Critical couplings of the finite-range well r²(1 − r²)², from Birman–Schwinger traces

In the continuum in three dimensions, H = −∇² − g v(r) (ħ = 1, mass ½), with v(r) = r²(1 − r²)² for r < 1 and v = 0 beyond. Bound states with ℓ = 0 appear at couplings g₁ < g₂ < …. Bound the first two from the sums Tₙ = Σⱼ gⱼ⁻ⁿ, then repeat for ℓ = 1 and for ℓ = 2.

Bounds are rounded outwards (lower ones down, upper ones up). Percentages come from the printed numbers.

At zero energy the radial function is f, with f″ + 2f′/r = −g v f and f(0) = 1. It joins 1/r at r = 1 when the Jost function D(g) = f(1) + f′(1) vanishes. In f = Σ(−g)ⁿfₙ, with f₀ = 1, the step from v fₙ to fₙ₊₁ turns r^p into r^(p+2)/((p + 2)(p + 3)). With D = Σ(−g)ⁿdₙ, so that dₙ₊₁ = ∫₀¹ r v fₙ dr:

v f₀ = r² − 2r⁴ + r⁶
f₁ = r⁴/20 − r⁶/21 + r⁸/72
d₁ = 1/4 − 1/3 + 1/8 = 1/24 ≈ 0.04166667
v f₁ = r⁶/20 − 31r⁸/210 + 401r¹⁰/2520 − 19r¹²/252 + r¹⁴/72
f₂ = r⁸/1440 − 31r¹⁰/23100 + 401r¹²/393120 − 19r¹⁴/52920 + r¹⁶/19584
d₂ = 1/160 − 31/2100 + 401/30240 − 19/3528 + 1/1152 = 979/4233600 ≈ 0.0002312453
d₃ ≈ 4.968709×10⁻⁷, d₄ ≈ 5.651736×10⁻¹⁰

Decimals are shown rounded, and later steps use unrounded values. D is the determinant Π(1 − g/gⱼ) of a positive kernel, so T₁ = d₁, T₂ = d₁T₁ − 2d₂, and so on by Newton's identities:

T₂ = 1/576 − 979/2116800 = 337/264600 ≈ 0.001273621
T₃ = 337/6350400 − 979/101606400 + 368189/247005158400 = 86689/1929727800 ≈ 0.00004492292
T₄ ≈ 1.871788×10⁻⁶ − 2.945187×10⁻⁷ + 2.070295×10⁻⁸ − 2.260694×10⁻⁹ ≈ 1.595712×10⁻⁶

Positivity means Tₙ^(−1/n) < g₁ < Tₙ₋₁/Tₙ. By Bonferroni's inequalities, the first zero of D cut off at order n is a lower bound for odd n and an upper one for even n. A validated node count gives 28.136290 < g₁ < 28.136291, and brackets give each printed bound's relative error, from the middle of that interval.

n | Tₙ^(−1/n) | Tₙ₋₁/Tₙ | zero at order n
1 | 24.0 (15%) | none | 24.0 (15%)
2 | 28.02 (0.41%) | 32.8 (17%) | 28.52 (1.4%)
3 | 28.1304 (0.021%) | 28.36 (0.80%) | 28.124 (0.044%)
4 | 28.13593 (0.0013%) | 28.153 (0.059%) | 28.13653 (0.00085%)

Four traces also define a 2×2 Ritz problem, (T₁ − gT₂)(T₃ − gT₄) = (T₂ − gT₃)², or g² − 650.1683g + 17505.56 = 0. Its roots G₁ ≈ 28.14284 and G₂ ≈ 622.03 give g₁ ≤ 28.1429, 2.5 times closer than T₃/T₄, and g₂ ≤ 623. Taking G₂⁻⁴ ≈ 6.68×10⁻¹² out of T₄ gives g₁ ≥ 28.13596, barely above 28.13593. Taking G₁⁻² ≈ 0.0012626 out of T₂ gives g₂ ≥ 301, which is 10% below the node count's g₂ ≈ 335.64.

For ℓ = 1, the divisor is (p + 2)(p + 5) and D = f(1) + f′(1)/3:
v f₀ = r² − 2r⁴ + r⁶
f₁ = r⁴/28 − r⁶/27 + r⁸/88
d₁ = 1/12 − 1/9 + 1/24 = 1/72 ≈ 0.01388889
v f₁ = r⁶/28 − 41r⁸/378 + 2015r¹⁰/16632 − 71r¹²/1188 + r¹⁴/88
f₂ = r⁸/2464 − 41r¹⁰/49140 + 403r¹²/598752 − 71r¹⁴/282744 + r¹⁶/26752
d₂ = 1/672 − 41/11340 + 2015/598752 − 71/49896 + 1/4224 = 619/11975040 ≈ 0.00005169085
d₃ ≈ 8.729925×10⁻⁸, d₄ ≈ 8.371206×10⁻¹¹
T₂ = 1/5184 − 619/5987520 = 67/748440 ≈ 0.00008951953
T₃ = 67/53887680 − 619/862202880 + 73009241/278770021770240 ≈ 7.872961×10⁻⁷
T₄ ≈ 1.09346685×10⁻⁸ − 4.6273408×10⁻⁹ + 1.2124896×10⁻⁹ − 3.348482×10⁻¹⁰ ≈ 7.184969×10⁻⁹
Then g² − 1254.838g + 125040.1 = 0, so 108.618 ≤ g₁ ≤ 109.14 and, from T₂, 423 ≤ g₂ ≤ 1146.

For ℓ = 2, the divisor is (p + 2)(p + 7) and D = f(1) + f′(1)/5:
v f₀ = r² − 2r⁴ + r⁶
f₁ = r⁴/36 − r⁶/33 + r⁸/104
d₁ = 1/20 − 1/15 + 1/40 = 1/120 ≈ 0.008333333
v f₁ = r⁶/36 − 17r⁸/198 + 1009r¹⁰/10296 − 85r¹²/1716 + r¹⁴/104
f₂ = r⁸/3744 − 17r¹⁰/29700 + 1009r¹²/2100384 − 85r¹⁴/456456 + r¹⁶/34944
d₂ = 1/1440 − 17/9900 + 1009/617760 − 17/24024 + 1/8320 = 2003/86486400 ≈ 0.00002315971
d₃ ≈ 3.200291×10⁻⁸, d₄ ≈ 2.637836×10⁻¹¹
T₂ = 1/14400 − 2003/43243200 = 5/216216 ≈ 0.00002312502
T₃ = 1/5189184 − 2003/10378368000 + 3540259/36874341504000 = 1103/11523231720 ≈ 9.571968×10⁻⁸
T₄ ≈ 7.9766396×10⁻¹⁰ − 5.3556884×10⁻¹⁰ + 2.6669094×10⁻¹⁰ − 1.0551343×10⁻¹⁰ ≈ 4.232726×10⁻¹⁰
Then g² − 2098.870g + 420008.6 = 0, so 220.47 ≤ g₁ ≤ 224.1 and, from T₂, 559 ≤ g₂ ≤ 1875.

In these two cases node counts give g₁ ≈ 108.673 and 220.99, and g₂ ≈ 511.77 and 718.32, so g₂/g₁ goes from 11.9 to 4.71 and 3.25. Bargmann's 1/T₁ now falls short of g₁ by 34% and 46%, and T₂^(−1/2) by 2.7% and 5.9%. Since 224.1 < 301, the first ℓ = 2 level binds before the second ℓ = 0 level.